Three lower bounds compared for a quadratic-plus-quartic potential in four dimensions

(a) A particle in four dimensions has H = −∇² + V with V = 2r⁴ + r² (ħ²/2m = 1). E₀ is its lowest energy with angular momentum ℓ = 3. Bound E₀ by a solvable potential, by a factorization and by Temple's inequality.
(b) As in (a), with V = 2r⁴ + 4r².

Bounds are rounded outwards (lower ones down, upper ones up), and energy variances are rounded up. Gaps, percentages and ratios of misses come from the rounded numbers as printed.

(a) Writing ψ = r³Yf(r), with Y a spherical harmonic, makes f a radial function in 10 dimensions, with ∇²f = f″ + 9f′/r and weight r⁹.

The harmonic potential V₀ = 121r²/16 has levels eₙ = (11/4)(4n + 10). Since
  V − V₀ + 27/5 = 2r⁴ − 105r²/16 + 27/5 = 2(r² − 105/64)² + 171/10240 ≥ 0
min–max gives E₀ ≥ 55/2 − 27/5 = 221/10.

For real W(r), integrating ‖f′ + Wf‖² by parts gives H = A†A + U, with A = d/dr + W and U = V + div W − W², where div W = W′ + 9W/r (it is enough to treat f that vanish near r = 0). As A†A ≥ 0, E₀ ≥ inf U, and a number lies under U if the difference can be written with no negative term. With W = br² + a, U = (2 − b²)r⁴ + (1 − 2ab)r² + 11br − a² + 9a/r, and inf U is largest near a = 1.42 and b = 1.40. For W = 7r²/5 + 43/30,
  div W = 77r/5 + 129/(10r) and W² = 49r⁴/25 + 301r²/75 + 1849/900
  U = r⁴/25 − 226r²/75 + 77r/5 − 1849/900 + 129/(10r)
  r(U − 572/25) = r⁵/25 − 226r³/75 + 77r²/5 − 22441r/900 + 129/10 = (r − 5/4)²[(1/25)r(r − 4)² + (21/50)(r − 13/3)² + 209r/1200 + 23/100] + (1/16)(r − 11/6)² + 101r/57600 + 11/1440 ≥ 0
so E₀ ≥ 572/25 = 22.88.

Let E₁ be the next level in this sector. The harmonic potential V₀ = 9r² has levels eₙ = 3(4n + 10). Since
  V − V₀ + 8 = 2r⁴ − 8r² + 8 = 2(r² − 2)² ≥ 0
min–max gives E₁ ≥ 42 − 8 = 34. If E₁ ≥ ρ, then (H − E₀)(H − ρ) ≥ 0, so a state of mean energy η < ρ and variance σ² gives Temple's bounds η − σ²/(ρ − η) ≤ E₀ ≤ η.

For f = φ = e^(−3r²/2), (H − 30)f = (2r⁴ − 8r²)φ. Averaging over the normalized φ², ⟨rⁿ⁺²⟩/⟨rⁿ⟩ = (n + 10)/6, so ⟨r²⟩ = 5/3, ⟨r⁴⟩ = 10/3, ⟨r⁶⟩ = 70/9 and ⟨r⁸⟩ = 560/27. Then
  (f, (H − 30)f) = ⟨2r⁴ − 8r²⟩ = 20/3 − 40/3 = −20/3
  ‖(H − 30)f‖² = ⟨4r⁸ − 32r⁶ + 64r⁴⟩ = 2240/27 − 2240/9 + 640/3 = 1280/27
so η = 30 − 20/3 = 70/3 and σ² = 1280/27 − (20/3)² = 80/27. Thus E₀ ≥ 70/3 − (80/27)/(34 − 70/3) = 415/18 > 23.055.

So 23.055 ≤ E₀ ≤ 23.334, a gap of 1.2% of the height above the bottom of the well. Numerically (uncertified) E₀ ≈ 23.2350. On the same scale the lower bounds 22.100, 22.880 and 23.055 miss it by 4.9%, 1.5% and 0.77%, and the upper by 0.43%. Here Temple's inequality comes 0.355/0.18 ≈ 2.0 times closer than the factorization.

(b) The harmonic potential V₀ = 100r²/9 has levels eₙ = (10/3)(4n + 10). Since
  V − V₀ + 19/3 = 2r⁴ − 64r²/9 + 19/3 = 2(r² − 16/9)² + 1/81 ≥ 0
min–max gives E₀ ≥ 100/3 − 19/3 = 27.

With W = br² + ar, U = (2 − b²)r⁴ − 2abr³ + (4 − a²)r² + 11br + 10a, and inf U is largest near a = 2.76 and b = 0.396. For W = 2r²/5 + 14r/5,
  div W = 22r/5 + 28 and W² = 4r⁴/25 + 56r³/25 + 196r²/25
  U = 46r⁴/25 − 56r³/25 − 96r²/25 + 22r/5 + 28
  U − 688/25 = r(r − 27/20)²(46r/25 + 341/125) + (861/5000)(r − 5/3)² + 111r/50000 + 1/600 ≥ 0
so E₀ ≥ 688/25 = 27.52.

The harmonic potential V₀ = 49r²/4 has levels eₙ = (7/2)(4n + 10). Since
  V − V₀ + 43/5 = 2r⁴ − 33r²/4 + 43/5 = 2(r² − 33/16)² + 59/640 ≥ 0
min–max gives E₁ ≥ 49 − 43/5 = 202/5.

For f = (1 + 2r²/3)φ with φ = e^(−2r²), (H − 28)f = (4r⁶/3 − 6r⁴ + 20r²/3 − 4/3)φ. Averaging over the normalized φ², ⟨rⁿ⁺²⟩/⟨rⁿ⟩ = (n + 10)/8, so ⟨r²⟩ = 5/4, ⟨r⁴⟩ = 15/8, ⟨r⁶⟩ = 105/32, ⟨r⁸⟩ = 105/16, ⟨r¹⁰⟩ = 945/64 and ⟨r¹²⟩ = 4725/128. Then
  ‖f‖² = ⟨4r⁴/9 + 4r²/3 + 1⟩ = 5/6 + 5/3 + 1 = 7/2
  (f, (H − 28)f) = ⟨8r⁸/9 − 8r⁶/3 − 14r⁴/9 + 52r²/9 − 4/3⟩ = 35/6 − 35/4 − 35/12 + 65/9 − 4/3 = 1/18
  ‖(H − 28)f‖² = ⟨16r¹²/9 − 16r¹⁰ + 484r⁸/9 − 752r⁶/9 + 544r⁴/9 − 160r²/9 + 16/9⟩ = 525/8 − 945/4 + 4235/12 − 1645/6 + 340/3 − 200/9 + 16/9 = 73/72
so η = 28 + (1/18)/(7/2) = 1765/63 and σ² = (73/72)/(7/2) − (1/63)² < 0.29. Thus E₀ ≥ 1765/63 − 0.29/(202/5 − 1765/63) > 27.9924.

So 27.9924 ≤ E₀ ≤ 28.0159, a gap of 0.084% of the height above the bottom of the well. Numerically (uncertified) E₀ ≈ 28.00639. On the same scale the lower bounds 27.0000, 27.5200 and 27.9924 miss it by 3.6%, 1.7% and 0.050%, and the upper by 0.034%. Here Temple's inequality comes 0.48639/0.01399 ≈ 35 times closer than the factorization.